Anticommutation bounds for the Ising–Dzyaloshinskii–Moriya model on a doubly bridged pair of tetrahedra

With Pauli matrices X, Y, Z on 8 sites, H is the sum of
−3ZᵢZⱼ + XᵢYⱼ − YᵢXⱼ on i–j = 1–2, 1–3, 1–4, 2–3, 2–4, 3–4, 3–6, 4–5, 5–6, 5–7, 5–8, 6–7, 6–8, 7–8
Bound its lowest eigenvalue E₀.

Bounds, including those on the stars' eigenvalues, are rounded outwards (lower ones down, upper ones up). Percentages come from the printed bounds.

The 42 terms alone give E₀ ≥ −14×3 − 28×1 = −70. If strings P anticommute in pairs, (Σ cP)² = Σ c². Split H into such groups, and add up their minima:
  −3Z₁Z₂ + X₁Y₃ − Y₂X₃ ≥ −√11
  X₁Y₂ − Y₁X₄ − 3Z₂Z₄ ≥ −√11
  −Y₁X₂ − 3Z₁Z₄ − Y₂X₄ ≥ −√11
  −3Z₁Z₃ + X₂Y₃ + X₃Y₄ ≥ −√11
  −Y₁X₃ − 3Z₂Z₃ − Y₃X₆ ≥ −√11
  X₁Y₄ − 3Z₃Z₄ + X₄Y₅ ≥ −√11
  X₂Y₄ − Y₃X₄ − 3Z₄Z₅ ≥ −√11
  −3Z₃Z₆ + X₅Y₆ + X₆Y₇ ≥ −√11
  X₃Y₆ − 3Z₆Z₇ + X₆Y₈ ≥ −√11
  −Y₄X₅ − 3Z₅Z₆ − Y₅X₇ ≥ −√11
  −Y₅X₆ − 3Z₅Z₈ − Y₆X₈ ≥ −√11
  −3Z₅Z₇ − Y₅X₈ + X₇Y₈ ≥ −√11
  X₅Y₇ − Y₆X₇ − 3Z₇Z₈ ≥ −√11
  X₅Y₈ − 3Z₆Z₈ − Y₇X₈ ≥ −√11
So E₀ ≥ −14×√11 ≥ −46.433.

Or split H into stars, each with half of each of one site's bonds. Their lowest eigenvalues are at least −4.501 for {1,2,7,8} and −6.001 for {3,4,5,6}, so E₀ ≥ −42.008.

From above, take a stabilizer state with Z₁Z₂ = Z₁Z₃ = Z₁Z₄ = Z₃Z₆ = Z₄Z₅ = Z₅Z₇ = Z₅Z₈ = +1. Then Z₂Z₃ = Z₁Z₂·Z₁Z₃ = +1, Z₂Z₄ = Z₁Z₂·Z₁Z₄ = +1, Z₃Z₄ = Z₁Z₃·Z₁Z₄ = +1, Z₅Z₆ = Z₁Z₃·Z₁Z₄·Z₃Z₆·Z₄Z₅ = +1, Z₆Z₇ = Z₁Z₃·Z₁Z₄·Z₃Z₆·Z₄Z₅·Z₅Z₇ = +1, Z₆Z₈ = Z₁Z₃·Z₁Z₄·Z₃Z₆·Z₄Z₅·Z₅Z₈ = +1 and Z₇Z₈ = Z₅Z₇·Z₅Z₈ = +1. The other 28 terms average 0, as each anticommutes with one of these (X₁Y₂ with Z₁Z₃, Y₁X₂ with Z₁Z₃, X₁Y₃ with Z₁Z₂, Y₁X₃ with Z₁Z₂, X₁Y₄ with Z₁Z₂, Y₁X₄ with Z₁Z₂, X₂Y₃ with Z₁Z₂, Y₂X₃ with Z₁Z₂, …). So E₀ ≤ −14×3 = −42.

Diagonalization certifies −42.00001 ≤ E₀ ≤ −41.99999. Relative to that upper bound, the groups are 11% off, the stars 0.019% and the stabilizer state <0.001%. A moment bound minimizes ⟨H⟩ requiring only ⟨O†O⟩ ≥ 0, for O in the span of 1 and:
  the 24 single Paulis (140 moments after symmetry): E₀ ≥ −64.584, 54% off
  the 42 terms, knowing only which anticommute (Lovász): E₀ ≥ −45.622, 8.6% off
  the terms, with their true products (572 moments): E₀ ≥ −42.0001, <0.001% off
  + all strings on a site or bond (2190 moments, 2 s): E₀ ≥ −42.0001, <0.001% off

Uncertified means of each type of term:
term | Lovász | last relaxation | a ground state
ZZ | 0.920 | 1.000 | 1.000
XY | −0.248 | 0.000 | 0.000
YX | 0.248 | 0.000 | 0.000